What an optimal P, Q and G certificate looks like

Example 1: the nitronium ion, in cc-pVDZ

The nitronium ion (NO₂⁺, SMILES O=[N+]=O, with its heavy atoms numbered from the left). Its nuclei are fixed at these points, in Å:
O1 0 0 1.091
N 0 0 0
O3 0 0 −1.091
We keep 16 electrons in 39 localized RHF/cc-pVDZ orbitals, and freeze 6 core electrons. Filled in Hartree–Fock: 1 = sp(O1), 2 = σ(O1–N), 3 = πx(O1–N), 4 = πy(O1–N), 5 = σ(N–O3), 6 = πx(N–O3), 7 = πy(N–O3), 8 = sp(O3). Empty: 9 = σ*(O1–N), 10 = πx*(O1–N–O3), 11 = πy*(O1–N–O3), 12 = σ*(N–O3). Outer (empty, and beyond the valence shells): 13–21 = s, px, py, pz, dxy, dyz, dz², dxz, dx²−y² on O1; 22–30 = s, px, py, pz, dxy, dyz, dz², dxz, dx²−y² on N; 31–39 = s, px, py, pz, dxy, dyz, dz², dxz, dx²−y² on O3.

H is the Hamiltonian in these orbitals, defined by its integrals rounded to doubles, and E₀ is its lowest singlet energy, in this finite basis and not the continuum. Energies are in millihartree, measured from the Hartree–Fock energy, rounded to −203.70562 hartree. Hartree–Fock means the solution that our iterations reach, which need not be the lowest. Bounds are proved, rounding errors included, and other numbers are only computed. The bounds are rounded outwards, and the windows between them come from the printed numbers. A solve can stop short of its optimum, usually by under 0.1 millihartree, so two solves of the same program can differ slightly.

A lower bound L comes from a semidefinite program that writes H − L as a sum of squares, plus terms that vanish at this electron number and spin. The P, Q and G conditions supply the squares O†O in which O is a sum of terms a_p a_q (P), of terms a†_p a†_q (Q), or of terms a†_p a_q and a constant (G).

An upper bound comes from a trial state, for which we try two or more choices of orbitals and starting point, suggested by a rough solve of a larger program that also has squares of cubic operators, and keep the most promising. Apart from the bound, we compute the state's second-order perturbation correction, from a random sample of its terms if there are too many to sum.

A selected-CI trial state of about 1 million determinants in natural orbitals gives E₀ ≤ −547.3, and second-order perturbation theory would lower its energy by 15.1. P, Q and G give E₀ ≥ −720.9, so the window between the bounds is 173.6 wide.

Each condition splits into blocks by the spin of O. Singlet P has the terms b(p,q) = (a_p↑ a_q↓ + a_q↑ a_p↓)/√2 and b(p,p) = a_p↑ a_p↓, and singlet Q has their adjoints. Singlet G has e(p,q) = (a†_p↑ a_q↑ + a†_p↓ a_q↓)/√2. For a triplet block we show one spin component, which carries the weight of all three. Every term of G has its Hartree–Fock mean subtracted. A block's weight is the sum of its squared coefficients, its rank counts its orthogonal squares that weigh over 1 millihartree, and its slack is the mean of its squares in the trial state. The slacks add up to the window, apart from rounding. A spin multiplet of squares counts once in the rank, and in full in the weight.
block | rank | weight | slack
singlet P | 478 | 63000 | 28.59
triplet P | 376 | 130000 | 20.29
singlet Q | 24 | 2600 | 8.72
triplet Q | 5 | 370 | 1.61
singlet G | 245 | 93000 | 83.64
triplet G | 147 | 44000 | 30.68

Let Z be a block's Gram matrix, so that its squares sum to Σ Z_AB A†B over its terms A and B. A term's weight is Z_AA. Completing the square on A splits off Z_AA O†O, with O = Σ_B (Z_AB/Z_AA) B. The bound is tight only if O nearly annihilates the ground state. If Hartree–Fock dominates that state, O is built mostly of terms that annihilate Hartree–Fock, and uses the other terms X to cancel what correlation leaves. If X is nearly orthogonal to the rest of those, its best coefficient is about −Σ_B c_B ⟨X†B⟩/⟨X†X⟩, where the c_B are the coefficients of the terms that annihilate Hartree–Fock. Below, means are in the trial state, in thousandths.

Singlet P. Here are some of its heaviest terms.
term | orbitals | weight
b(37,37) | outer dz²(O3) | 540
b(38,38) | outer dxz(O3) | 520
b(17,17) | outer dxy(O1) | 460
b(37,35) | outer dz²(O3) and outer dxy(O3) | 420
b(28,28) | outer dz²(N) | 390
b(31,31) | outer s(O3) | 350
b(38,36) | outer dxz(O3) and outer dyz(O3) | 340
b(38,35) | outer dxz(O3) and outer dxy(O3) | 320

Complete the square on b(37,37). The largest term of O that doesn't annihilate Hartree–Fock is X = b(8,8), for sp(O3), with ⟨X†X⟩ = 981. The largest that do are these.
term B | orbitals | coefficient | ⟨B†B⟩ | ⟨X†B⟩
b(37,37) | outer dz²(O3) | 1.00 | 0.28 | −12
b(38,38) | outer dxz(O3) | 0.70 | 0.33 | −12
b(36,36) | outer dyz(O3) | 0.70 | 0.33 | −12
b(12,12) | σ*(N–O3) | 0.19 | 3.2 | −18
b(28,12) | outer dz²(N) and σ*(N–O3) | 0.15 | 0.13 | −1
b(39,39) | outer dx²−y²(O3) | 0.12 | 0.40 | −8
These suggest −(−1.00·12 − 0.70·12 − 0.70·12 − 0.19·18 − 0.15·1 − 0.12·8)/981 = 0.034 for the coefficient of X, and the certificate has 0.082.
With only the terms that annihilate Hartree–Fock, ⟨O†O⟩ would be 4.1. With all its terms it is 2.8.

Complete the square on b(38,35). The largest term of O that doesn't annihilate Hartree–Fock is X = b(7,5), for πy(N–O3) and σ(N–O3), with ⟨X†X⟩ = 960. The largest that do are these.
term B | orbitals | coefficient | ⟨B†B⟩ | ⟨X†B⟩
b(38,35) | outer dxz(O3) and outer dxy(O3) | 1.00 | 0.091 | −7
b(39,36) | outer dx²−y²(O3) and outer dyz(O3) | −0.93 | 0.091 | 7
b(37,36) | outer dz²(O3) and outer dyz(O3) | 0.55 | 0.035 | −4
b(36,8) | outer dyz(O3) and sp(O3) | 0.14 | 1.1 | 0
b(33,12) | outer py(O3) and σ*(N–O3) | 0.12 | 0.43 | −17
b(34,33) | outer pz(O3) and outer py(O3) | 0.11 | 0.31 | −8
These suggest −(−1.00·7 − 0.93·7 − 0.55·4 − 0.12·17 − 0.11·8)/960 = 0.019 for the coefficient of X, and the certificate has 0.040.
With only the terms that annihilate Hartree–Fock, ⟨O†O⟩ would be 1.0. With all its terms it is 0.54.

Triplet P. Here are some of its heaviest terms.
term | orbitals | weight
a37↑ a8↑ | outer dz²(O3) and sp(O3) | 1500
a21↑ a17↑ | outer dx²−y²(O1) and outer dxy(O1) | 1400
a13↑ a1↑ | outer s(O1) and sp(O1) | 1300
a21↑ a4↑ | outer dx²−y²(O1) and πy(O1–N) | 1300
a20↑ a3↑ | outer dxz(O1) and πx(O1–N) | 1200
a20↑ a1↑ | outer dxz(O1) and sp(O1) | 1200
a38↑ a37↑ | outer dxz(O3) and outer dz²(O3) | 1100
a28↑ a5↑ | outer dz²(N) and σ(N–O3) | 1100

Complete the square on a37↑ a8↑. Its largest terms are these.
term B | orbitals | coefficient | ⟨B†B⟩
a37↑ a8↑ | outer dz²(O3) and sp(O3) | 1.00 | 0.75
a34↑ a8↑ | outer pz(O3) and sp(O3) | 0.43 | 0.71
a37↑ a5↑ | outer dz²(O3) and σ(N–O3) | −0.31 | 0.87
a38↑ a6↑ | outer dxz(O3) and πx(N–O3) | 0.30 | 0.76
a36↑ a7↑ | outer dyz(O3) and πy(N–O3) | 0.30 | 0.76
a28↑ a8↑ | outer dz²(N) and sp(O3) | −0.14 | 0.82
a32↑ a6↑ | outer px(O3) and πx(N–O3) | 0.12 | 0.57
a33↑ a7↑ | outer py(O3) and πy(N–O3) | 0.12 | 0.57
With only the terms that annihilate Hartree–Fock, ⟨O†O⟩ would be 0.25. With all its terms it is 0.24.

Complete the square on a20↑ a3↑. Its largest terms are these.
term B | orbitals | coefficient | ⟨B†B⟩
a20↑ a3↑ | outer dxz(O1) and πx(O1–N) | 1.00 | 0.76
a21↑ a1↑ | outer dx²−y²(O1) and sp(O1) | 0.37 | 1.4
a19↑ a1↑ | outer dz²(O1) and sp(O1) | −0.37 | 0.75
a21↑ a2↑ | outer dx²−y²(O1) and σ(O1–N) | −0.33 | 1.6
a13↑ a1↑ | outer s(O1) and sp(O1) | −0.22 | 0.42
With only the terms that annihilate Hartree–Fock, ⟨O†O⟩ would be 0.35. With all its terms it is 0.35.

Singlet Q. Here are some of its heaviest terms.
term | orbitals | weight
b(2,2)† | σ(O1–N) | 310
b(1,1)† | sp(O1) | 230
b(6,5)† | πx(N–O3) and σ(N–O3) | 130
b(4,4)† | πy(O1–N) | 88
b(8,6)† | sp(O3) and πx(N–O3) | 72
b(4,3)† | πy(O1–N) and πx(O1–N) | 54
b(8,5)† | sp(O3) and σ(N–O3) | 12
b(10,6)† | πx*(O1–N–O3) and πx(N–O3) | 11

Complete the square on b(2,2)†. The largest term of O that doesn't annihilate Hartree–Fock is X = b(9,9)†, for σ*(O1–N), with ⟨X†X⟩ = 977. The largest that do are these.
term B | orbitals | coefficient | ⟨B†B⟩ | ⟨X†B⟩
b(2,2)† | σ(O1–N) | 1.00 | 3.4 | −42
b(3,3)† | πx(O1–N) | 0.17 | 12.0 | −17
b(4,4)† | πy(O1–N) | 0.17 | 12.0 | −17
b(8,2)† | sp(O3) and σ(O1–N) | 0.07 | 0.25 | −4
b(1,1)† | sp(O1) | 0.07 | 4.6 | −18
These suggest −(−1.00·42 − 0.17·17 − 0.17·17 − 0.07·4 − 0.07·18)/977 = 0.050 for the coefficient of X, and the certificate has 0.072.
With only the terms that annihilate Hartree–Fock, ⟨O†O⟩ would be 6.9. With all its terms it is 3.0.

Triplet Q. Here are some of its heaviest terms.
term | orbitals | weight
a†9↑ a†2↑ | σ*(O1–N) and σ(O1–N) | 48
a†10↑ a†3↑ | πx*(O1–N–O3) and πx(O1–N) | 37
a†4↑ a†3↑ | πy(O1–N) and πx(O1–N) | 29

Complete the square on a†9↑ a†2↑. The largest term of O that doesn't annihilate Hartree–Fock is X = a†24↑ a†11↑, for outer py(N) and πy*(O1–N–O3), with ⟨X†X⟩ = 949. The largest that do are these.
term B | orbitals | coefficient | ⟨B†B⟩
a†9↑ a†2↑ | σ*(O1–N) and σ(O1–N) | 1.00 | 5.4
a†11↑ a†4↑ | πy*(O1–N–O3) and πy(O1–N) | 0.82 | 9.4
a†10↑ a†3↑ | πx*(O1–N–O3) and πx(O1–N) | 0.82 | 9.4
a†10↑ a†6↑ | πx*(O1–N–O3) and πx(N–O3) | 0.76 | 9.5
a†11↑ a†7↑ | πy*(O1–N–O3) and πy(N–O3) | 0.76 | 9.4
a†12↑ a†5↑ | σ*(N–O3) and σ(N–O3) | −0.65 | 5.4
a†12↑ a†2↑ | σ*(N–O3) and σ(O1–N) | −0.25 | 12.1
a†9↑ a†5↑ | σ*(O1–N) and σ(N–O3) | 0.15 | 12.1
None of these overlaps much with X, whose coefficient is −0.007.
With only the terms that annihilate Hartree–Fock, ⟨O†O⟩ would be 20.0. With all its terms it is 19.8.

Singlet G. Here are some of its heaviest terms.
term | orbitals | weight
e(8,31) | outer s(O3) → sp(O3) | 1000
e(5,12) | σ*(N–O3) → σ(N–O3) | 890
e(5,28) | outer dz²(N) → σ(N–O3) | 860
e(1,19) | outer dz²(O1) → sp(O1) | 820
e(7,35) | outer dxy(O3) → πy(N–O3) | 740
e(3,20) | outer dxz(O1) → πx(O1–N) | 710
e(1,20) | outer dxz(O1) → sp(O1) | 680
e(8,34) | outer pz(O3) → sp(O3) | 560

Complete the square on e(8,31). The largest term of O that doesn't annihilate Hartree–Fock is X = e(10,6), for πx(N–O3) → πx*(O1–N–O3), with ⟨X†X⟩ = 952. The largest that do are these.
term B | orbitals | coefficient | ⟨B†B⟩ | ⟨X†B⟩
e(8,31) | outer s(O3) → sp(O3) | 1.00 | 3.5 | 23
e(6,32) | outer px(O3) → πx(N–O3) | 0.42 | 4.6 | 19
e(7,33) | outer py(O3) → πy(N–O3) | 0.42 | 4.6 | 21
e(8,34) | outer pz(O3) → sp(O3) | −0.30 | 2.3 | −14
e(5,12) | σ*(N–O3) → σ(N–O3) | 0.22 | 12.2 | 59
e(8,8) | sp(O3) | −0.17 | 16.6 | 0
e(11,33) | outer py(O3) → πy*(O1–N–O3) | 0.16 | 4.0 | 0
e(10,32) | outer px(O3) → πx*(O1–N–O3) | 0.16 | 4.0 | −9
These suggest −(1.00·23 + 0.42·19 + 0.42·21 + 0.30·14 + 0.22·59 − 0.16·9)/952 = −0.058 for the coefficient of X, and the certificate has −0.084.
With only the terms that annihilate Hartree–Fock, ⟨O†O⟩ would be 34.7. With all its terms it is 1.7.

Complete the square on e(1,19). The largest term of O that doesn't annihilate Hartree–Fock is X = e(9,1), for sp(O1) → σ*(O1–N), with ⟨X†X⟩ = 978. The largest that do are these.
term B | orbitals | coefficient | ⟨B†B⟩ | ⟨X†B⟩
e(1,19) | outer dz²(O1) → sp(O1) | 1.00 | 0.70 | 11
e(4,18) | outer dyz(O1) → πy(O1–N) | 0.61 | 1.3 | 16
e(3,20) | outer dxz(O1) → πx(O1–N) | 0.61 | 1.3 | 16
e(1,16) | outer pz(O1) → sp(O1) | −0.39 | 2.3 | −2
e(2,19) | outer dz²(O1) → σ(O1–N) | −0.26 | 0.73 | −8
e(2,9) | σ*(O1–N) → σ(O1–N) | −0.22 | 12.2 | 9
e(1,9) | σ*(O1–N) → sp(O1) | −0.19 | 3.5 | −18
These suggest −(1.00·11 + 0.61·16 + 0.61·16 + 0.39·2 + 0.26·8 − 0.22·9 + 0.19·18)/978 = −0.036 for the coefficient of X, and the certificate has −0.047.
With only the terms that annihilate Hartree–Fock, ⟨O†O⟩ would be 5.6. With all its terms it is 1.1.

Triplet G. Here are some of its heaviest terms.
term | orbitals | weight
a†1↓ a19↑ | outer dz²(O1) → sp(O1) | 700
a†2↓ a28↑ | outer dz²(N) → σ(O1–N) | 530
a†1↓ a20↑ | outer dxz(O1) → sp(O1) | 520
a†7↓ a35↑ | outer dxy(O3) → πy(N–O3) | 490
a†3↓ a20↑ | outer dxz(O1) → πx(O1–N) | 440
a†1↓ a13↑ | outer s(O1) → sp(O1) | 380
a†2↓ a19↑ | outer dz²(O1) → σ(O1–N) | 330
a†2↓ a2↑ | σ(O1–N) | 310

Complete the square on a†1↓ a19↑. The largest term of O that doesn't annihilate Hartree–Fock is X = a†9↓ a1↑, for sp(O1) → σ*(O1–N), with ⟨X†X⟩ = 976. The largest that do are these.
term B | orbitals | coefficient | ⟨B†B⟩ | ⟨X†B⟩
a†1↓ a19↑ | outer dz²(O1) → sp(O1) | 1.00 | 0.46 | −11
a†3↓ a20↑ | outer dxz(O1) → πx(O1–N) | 0.45 | 0.32 | −1
a†4↓ a18↑ | outer dyz(O1) → πy(O1–N) | 0.45 | 0.32 | −1
a†1↓ a16↑ | outer pz(O1) → sp(O1) | −0.35 | 0.72 | 2
a†2↓ a19↑ | outer dz²(O1) → σ(O1–N) | −0.30 | 0.19 | 0
a†2↓ a28↑ | outer dz²(N) → σ(O1–N) | 0.18 | 0.14 | 0
a†3↓ a29↑ | outer dxz(N) → πx(O1–N) | 0.16 | 0.34 | 0
a†4↓ a27↑ | outer dyz(N) → πy(O1–N) | 0.16 | 0.34 | 0
These suggest −(−1.00·11 − 0.45·1 − 0.45·1 − 0.35·2)/976 = 0.013 for the coefficient of X, and the certificate has 0.027.
With only the terms that annihilate Hartree–Fock, ⟨O†O⟩ would be 1.1. With all its terms it is 0.54.

Complete the square on a†1↓ a13↑. The largest term of O that doesn't annihilate Hartree–Fock is X = a†13↓ a1↑, for sp(O1) → outer s(O1), with ⟨X†X⟩ = 986. The largest that do are these.
term B | orbitals | coefficient | ⟨B†B⟩ | ⟨X†B⟩
a†1↓ a13↑ | outer s(O1) → sp(O1) | 1.00 | 0.86 | 19
a†3↓ a14↑ | outer px(O1) → πx(O1–N) | 0.53 | 1.3 | 7
a†4↓ a15↑ | outer py(O1) → πy(O1–N) | 0.53 | 1.3 | 7
a†1↓ a25↑ | outer pz(N) → sp(O1) | −0.24 | 0.11 | 4
a†4↓ a18↑ | outer dyz(O1) → πy(O1–N) | −0.21 | 0.32 | −1
a†3↓ a20↑ | outer dxz(O1) → πx(O1–N) | −0.21 | 0.32 | −1
a†1↓ a16↑ | outer pz(O1) → sp(O1) | 0.21 | 0.72 | 15
a†2↓ a16↑ | outer pz(O1) → σ(O1–N) | −0.20 | 0.23 | −1
These suggest −(1.00·19 + 0.53·7 + 0.53·7 − 0.24·4 + 0.21·1 + 0.21·1 + 0.21·15 + 0.20·1)/986 = −0.030 for the coefficient of X, and the certificate has −0.043.
With only the terms that annihilate Hartree–Fock, ⟨O†O⟩ would be 4.1. With all its terms it is 0.98.

Example 2: dinitrogen trioxide with its N3–O4 and N3–O5 bonds stretched to 1.40 Å, in 6-31G

The definitions and methods carry over from above, with every symbol now referring to this example.

Dinitrogen trioxide (N₂O₃, SMILES O=N[N+](=O)[O-], with its heavy atoms numbered from the left), with its N3–O4 and N3–O5 bonds stretched from 1.18 to 1.40 Å. Its nuclei are fixed at these points, in Å:
O1 −0.052 −1.752 0
N2 0.748 −0.911 0
N3 −0.026 0.551 0
O4 0.839 1.652 0
O5 −1.42 0.414 0
We keep 28 electrons in 40 localized RHF/6-31G orbitals, and freeze 10 core electrons. Filled in Hartree–Fock: 1 = sp(O1), 2 = p(O1), 3 = σ(O1–N2), 4 = πz(O1–N2), 5 = sp(N2), 6 = σ(N2–N3), 7 = σ(N3–O4), 8 = πz(N3–O4), 9 = σ(N3–O5), 10 = πz(N3–O5), 11 = s(O4), 12 = p(O4), 13 = s(O5), 14 = p(O5). Empty: 15 = σ*(O1–N2), 16 = πz*(O1–N2), 17 = σ*(N2–N3), 18 = σ*(N3–O4), 19 = πz*(O4–N3–O5), 20 = σ*(N3–O5). Outer (empty, and beyond the valence shells): 21–24 = s, px, py, pz on O1; 25–28 = s, px, py, pz on N2; 29–32 = s, px, py, pz on N3; 33–36 = s, px, py, pz on O4; 37–40 = s, px, py, pz on O5.

Energies are in millihartree, measured from the Hartree–Fock energy, rounded to −332.94987 hartree.

A selected-CI trial state of about 1 million determinants in localized orbitals gives E₀ ≤ −690.1, and second-order perturbation theory would lower its energy by 38.6. P, Q and G give E₀ ≥ −965.2, so the window between the bounds is 275.1 wide.

block | rank | weight | slack
singlet P | 312 | 15000 | 18.70
triplet P | 215 | 40000 | 17.65
singlet Q | 65 | 5500 | 26.86
triplet Q | 24 | 2400 | 8.72
singlet G | 362 | 56000 | 163.65
triplet G | 215 | 21000 | 39.48

Singlet P. Here are some of its heaviest terms.
term | orbitals | weight
b(38,38) | outer px(O5) | 220
b(36,33) | outer pz(O4) and outer s(O4) | 210
b(36,36) | outer pz(O4) | 200
b(35,35) | outer py(O4) | 200
b(28,25) | outer pz(N2) and outer s(N2) | 200
b(34,33) | outer px(O4) and outer s(O4) | 200
b(40,40) | outer pz(O5) | 200
b(35,33) | outer py(O4) and outer s(O4) | 200

Complete the square on b(38,38). The largest term of O that doesn't annihilate Hartree–Fock is X = b(13,13), for s(O5), with ⟨X†X⟩ = 987. The largest that do are these.
term B | orbitals | coefficient | ⟨B†B⟩ | ⟨X†B⟩
b(38,38) | outer px(O5) | 1.00 | 0.32 | −11
b(37,37) | outer s(O5) | 0.24 | 0.67 | −20
b(20,20) | σ*(N3–O5) | 0.20 | 10.7 | −30
b(40,40) | outer pz(O5) | 0.19 | 0.93 | −9
b(39,39) | outer py(O5) | 0.18 | 2.1 | −9
b(38,20) | outer px(O5) and σ*(N3–O5) | 0.14 | 0.28 | −5
These suggest −(−1.00·11 − 0.24·20 − 0.20·30 − 0.19·9 − 0.18·9 − 0.14·5)/987 = 0.026 for the coefficient of X, and the certificate has 0.048.
With only the terms that annihilate Hartree–Fock, ⟨O†O⟩ would be 2.6. With all its terms it is 1.5.

Complete the square on b(40,40). The largest term of O that doesn't annihilate Hartree–Fock is X = b(10,10), for πz(N3–O5), with ⟨X†X⟩ = 916. The largest that do are these.
term B | orbitals | coefficient | ⟨B†B⟩ | ⟨X†B⟩
b(40,40) | outer pz(O5) | 1.00 | 0.93 | −25
b(37,37) | outer s(O5) | 0.41 | 0.67 | −7
b(38,38) | outer px(O5) | 0.21 | 0.32 | −2
b(39,39) | outer py(O5) | 0.19 | 2.1 | −2
b(40,19) | outer pz(O5) and πz*(O4–N3–O5) | −0.15 | 2.2 | 33
b(19,10) | πz*(O4–N3–O5) and πz(N3–O5) | 0.10 | 84.6 | −98
b(37,20) | outer s(O5) and σ*(N3–O5) | 0.09 | 0.90 | −1
b(20,20) | σ*(N3–O5) | 0.08 | 10.7 | −16
These suggest −(−1.00·25 − 0.41·7 − 0.21·2 − 0.19·2 − 0.15·33 − 0.10·98 − 0.09·1 − 0.08·16)/916 = 0.049 for the coefficient of X, and the certificate has 0.087.
With only the terms that annihilate Hartree–Fock, ⟨O†O⟩ would be 5.4. With all its terms it is 2.0.

Triplet P. Here are some of its heaviest terms.
term | orbitals | weight
a39↑ a14↑ | outer py(O5) and p(O5) | 1000
a21↑ a1↑ | outer s(O1) and sp(O1) | 860
a37↑ a13↑ | outer s(O5) and s(O5) | 850
a25↑ a5↑ | outer s(N2) and sp(N2) | 780
a34↑ a12↑ | outer px(O4) and p(O4) | 760
a40↑ a10↑ | outer pz(O5) and πz(N3–O5) | 730
a33↑ a12↑ | outer s(O4) and p(O4) | 720
a37↑ a14↑ | outer s(O5) and p(O5) | 710

Complete the square on a39↑ a14↑. The largest term of O that doesn't annihilate Hartree–Fock is X = a13↑ a9↑, for s(O5) and σ(N3–O5), with ⟨X†X⟩ = 962. The largest that do are these.
term B | orbitals | coefficient | ⟨B†B⟩ | ⟨X†B⟩
a39↑ a14↑ | outer py(O5) and p(O5) | 1.00 | 0.55 | 0
a37↑ a13↑ | outer s(O5) and s(O5) | 0.62 | 0.79 | 0
a40↑ a10↑ | outer pz(O5) and πz(N3–O5) | 0.21 | 0.79 | 0
a38↑ a9↑ | outer px(O5) and σ(N3–O5) | 0.14 | 0.96 | 0
a37↑ a9↑ | outer s(O5) and σ(N3–O5) | 0.12 | 3.3 | 2
a38↑ a13↑ | outer px(O5) and s(O5) | −0.08 | 1.3 | 7
a38↑ a14↑ | outer px(O5) and p(O5) | −0.08 | 1.7 | 0
a20↑ a9↑ | σ*(N3–O5) and σ(N3–O5) | 0.08 | 9.6 | 9
These suggest −(0.12·2 − 0.08·7 + 0.08·9)/962 = 0.000 for the coefficient of X, and the certificate has −0.005.
With only the terms that annihilate Hartree–Fock, ⟨O†O⟩ would be 0.35. With all its terms it is 0.39.

Complete the square on a37↑ a14↑. The largest term of O that doesn't annihilate Hartree–Fock is X = a14↑ a9↑, for p(O5) and σ(N3–O5), with ⟨X†X⟩ = 956. The largest that do are these.
term B | orbitals | coefficient | ⟨B†B⟩ | ⟨X†B⟩
a37↑ a14↑ | outer s(O5) and p(O5) | 1.00 | 3.1 | 0
a39↑ a13↑ | outer py(O5) and s(O5) | 0.74 | 6.1 | 0
a39↑ a9↑ | outer py(O5) and σ(N3–O5) | 0.19 | 5.9 | 4
a38↑ a14↑ | outer px(O5) and p(O5) | 0.12 | 1.7 | 7
a38↑ a13↑ | outer px(O5) and s(O5) | −0.11 | 1.3 | 0
a39↑ a20↑ | outer py(O5) and σ*(N3–O5) | −0.10 | 0.48 | −15
a20↑ a14↑ | σ*(N3–O5) and p(O5) | 0.09 | 29.4 | 39
a30↑ a14↑ | outer px(N3) and p(O5) | −0.05 | 1.7 | −4
These suggest −(0.19·4 + 0.12·7 + 0.10·15 + 0.09·39 + 0.05·4)/956 = −0.007 for the coefficient of X, and the certificate has −0.010.
With only the terms that annihilate Hartree–Fock, ⟨O†O⟩ would be 0.92. With all its terms it is 0.93.

Singlet Q. Here are some of its heaviest terms.
term | orbitals | weight
b(11,11)† | s(O4) | 410
b(13,13)† | s(O5) | 410
b(1,1)† | sp(O1) | 400
b(5,5)† | sp(N2) | 300
b(3,3)† | σ(O1–N2) | 210
b(12,11)† | p(O4) and s(O4) | 150
b(14,13)† | p(O5) and s(O5) | 140
b(6,6)† | σ(N2–N3) | 140

Complete the square on b(11,11)†. The largest term of O that doesn't annihilate Hartree–Fock is X = b(18,18)†, for σ*(N3–O4), with ⟨X†X⟩ = 949. The largest that do are these.
term B | orbitals | coefficient | ⟨B†B⟩ | ⟨X†B⟩
b(11,11)† | s(O4) | 1.00 | 2.7 | −30
b(12,12)† | p(O4) | 0.30 | 3.5 | −19
b(8,8)† | πz(N3–O4) | 0.25 | 29.4 | −16
b(19,8)† | πz*(O4–N3–O5) and πz(N3–O4) | 0.19 | 40.0 | 2
b(18,7)† | σ*(N3–O4) and σ(N3–O4) | −0.16 | 31.9 | 62
These suggest −(−1.00·30 − 0.30·19 − 0.25·16 + 0.19·2 − 0.16·62)/949 = 0.052 for the coefficient of X, and the certificate has 0.110.
With only the terms that annihilate Hartree–Fock, ⟨O†O⟩ would be 10.6. With all its terms it is 6.2.

Triplet Q. Here are some of its heaviest terms.
term | orbitals | weight
a†15↑ a†3↑ | σ*(O1–N2) and σ(O1–N2) | 290
a†16↑ a†4↑ | πz*(O1–N2) and πz(O1–N2) | 260
a†18↑ a†7↑ | σ*(N3–O4) and σ(N3–O4) | 230
a†20↑ a†9↑ | σ*(N3–O5) and σ(N3–O5) | 220
a†16↑ a†3↑ | πz*(O1–N2) and σ(O1–N2) | 140
a†17↑ a†6↑ | σ*(N2–N3) and σ(N2–N3) | 100
a†19↑ a†6↑ | πz*(O4–N3–O5) and σ(N2–N3) | 65
a†17↑ a†2↑ | σ*(N2–N3) and p(O1) | 57

Complete the square on a†15↑ a†3↑. Its largest terms are these.
term B | orbitals | coefficient | ⟨B†B⟩
a†15↑ a†3↑ | σ*(O1–N2) and σ(O1–N2) | 1.00 | 2.1
a†16↑ a†4↑ | πz*(O1–N2) and πz(O1–N2) | 0.61 | 5.4
a†17↑ a†2↑ | σ*(N2–N3) and p(O1) | 0.35 | 7.1
a†17↑ a†6↑ | σ*(N2–N3) and σ(N2–N3) | −0.23 | 5.0
a†15↑ a†1↑ | σ*(O1–N2) and sp(O1) | 0.18 | 5.8
a†17↑ a†3↑ | σ*(N2–N3) and σ(O1–N2) | −0.14 | 10.1
With only the terms that annihilate Hartree–Fock, ⟨O†O⟩ would be 3.8. With all its terms it is 3.7.

Singlet G. Here are some of its heaviest terms.
term | orbitals | weight
e(3,15) | σ*(O1–N2) → σ(O1–N2) | 940
e(1,21) | outer s(O1) → sp(O1) | 740
e(11,33) | outer s(O4) → s(O4) | 720
e(13,37) | outer s(O5) → s(O5) | 720
e(14,39) | outer py(O5) → p(O5) | 700
e(3,3) | σ(O1–N2) | 620
e(7,18) | σ*(N3–O4) → σ(N3–O4) | 590
e(9,20) | σ*(N3–O5) → σ(N3–O5) | 580

Complete the square on e(3,15). The largest term of O that doesn't annihilate Hartree–Fock is X = e(16,4), for πz(O1–N2) → πz*(O1–N2), with ⟨X†X⟩ = 959. The largest that do are these.
term B | orbitals | coefficient | ⟨B†B⟩ | ⟨X†B⟩
e(3,15) | σ*(O1–N2) → σ(O1–N2) | 1.00 | 14.3 | −76
e(4,16) | πz*(O1–N2) → πz(O1–N2) | 0.33 | 46.7 | −155
e(1,1) | sp(O1) | 0.29 | 10.3 | 0
e(2,2) | p(O1) | 0.25 | 21.9 | −5
e(5,5) | sp(N2) | −0.22 | 20.9 | 0
e(24,24) | outer pz(O1) | 0.21 | 3.2 | −1
e(22,22) | outer px(O1) | 0.20 | 4.8 | 0
These suggest −(−1.00·76 − 0.33·155 − 0.25·5 − 0.21·1)/959 = 0.134 for the coefficient of X, and the certificate has 0.206.
With only the terms that annihilate Hartree–Fock, ⟨O†O⟩ would be 71.4. With all its terms it is 7.6.

Complete the square on e(1,21). The largest term of O that doesn't annihilate Hartree–Fock is X = e(16,4), for πz(O1–N2) → πz*(O1–N2), with ⟨X†X⟩ = 959. The largest that do are these.
term B | orbitals | coefficient | ⟨B†B⟩ | ⟨X†B⟩
e(1,21) | outer s(O1) → sp(O1) | 1.00 | 4.0 | 28
e(4,24) | outer pz(O1) → πz(O1–N2) | 0.38 | 4.0 | 13
e(2,22) | outer px(O1) → p(O1) | 0.38 | 4.0 | 21
e(1,23) | outer py(O1) → sp(O1) | −0.35 | 1.3 | −9
e(2,23) | outer py(O1) → p(O1) | −0.32 | 3.0 | −19
e(1,1) | sp(O1) | −0.30 | 10.3 | 0
e(1,22) | outer px(O1) → sp(O1) | −0.29 | 1.0 | −7
These suggest −(1.00·28 + 0.38·13 + 0.38·21 + 0.35·9 + 0.32·19 + 0.29·7)/959 = −0.054 for the coefficient of X, and the certificate has −0.126.
With only the terms that annihilate Hartree–Fock, ⟨O†O⟩ would be 46.4. With all its terms it is 7.1.

Triplet G. Here are some of its heaviest terms.
term | orbitals | weight
a†3↓ a15↑ | σ*(O1–N2) → σ(O1–N2) | 400
a†11↓ a11↑ | s(O4) | 340
a†13↓ a13↑ | s(O5) | 330
a†1↓ a1↑ | sp(O1) | 260
a†14↓ a39↑ | outer py(O5) → p(O5) | 260
a†3↓ a3↑ | σ(O1–N2) | 250
a†7↓ a18↑ | σ*(N3–O4) → σ(N3–O4) | 220
a†1↓ a21↑ | outer s(O1) → sp(O1) | 210

Complete the square on a†3↓ a15↑. The largest term of O that doesn't annihilate Hartree–Fock is X = a†15↓ a3↑, for σ(O1–N2) → σ*(O1–N2), with ⟨X†X⟩ = 979. The largest that do are these.
term B | orbitals | coefficient | ⟨B†B⟩ | ⟨X†B⟩
a†3↓ a15↑ | σ*(O1–N2) → σ(O1–N2) | 1.00 | 3.9 | 51
a†3↓ a23↑ | outer py(O1) → σ(O1–N2) | −0.22 | 0.37 | −6
a†3↓ a26↑ | outer px(N2) → σ(O1–N2) | −0.21 | 0.21 | −5
a†3↓ a27↑ | outer py(N2) → σ(O1–N2) | −0.19 | 0.11 | −4
a†3↓ a22↑ | outer px(O1) → σ(O1–N2) | −0.19 | 0.39 | −5
These suggest −(1.00·51 + 0.22·6 + 0.21·5 + 0.19·4 + 0.19·5)/979 = −0.056 for the coefficient of X, and the certificate has −0.095.
With only the terms that annihilate Hartree–Fock, ⟨O†O⟩ would be 10.2. With all its terms it is 4.0.

Complete the square on a†3↓ a3↑. The largest term of O that doesn't annihilate Hartree–Fock is X = a†17↓ a2↑, for p(O1) → σ*(N2–N3), with ⟨X†X⟩ = 943. The largest that do are these.
term B | orbitals | coefficient | ⟨B†B⟩ | ⟨X†B⟩
a†3↓ a3↑ | σ(O1–N2) | 1.00 | 7.8 | 0
a†15↓ a15↑ | σ*(O1–N2) | 0.64 | 9.1 | 0
a†21↓ a21↑ | outer s(O1) | 0.31 | 2.4 | 0
a†4↓ a4↑ | πz(O1–N2) | 0.29 | 14.7 | 0
a†23↓ a23↑ | outer py(O1) | 0.25 | 2.6 | 0
a†1↓ a1↑ | sp(O1) | 0.24 | 4.3 | 0
a†15↓ a27↑ | outer py(N2) → σ*(O1–N2) | −0.23 | 1.0 | 0
a†2↓ a2↑ | p(O1) | 0.23 | 13.0 | 33
These suggest −(0.23·33)/943 = −0.008 for the coefficient of X, and the certificate has −0.019.
With only the terms that annihilate Hartree–Fock, ⟨O†O⟩ would be 5.0. With all its terms it is 5.3.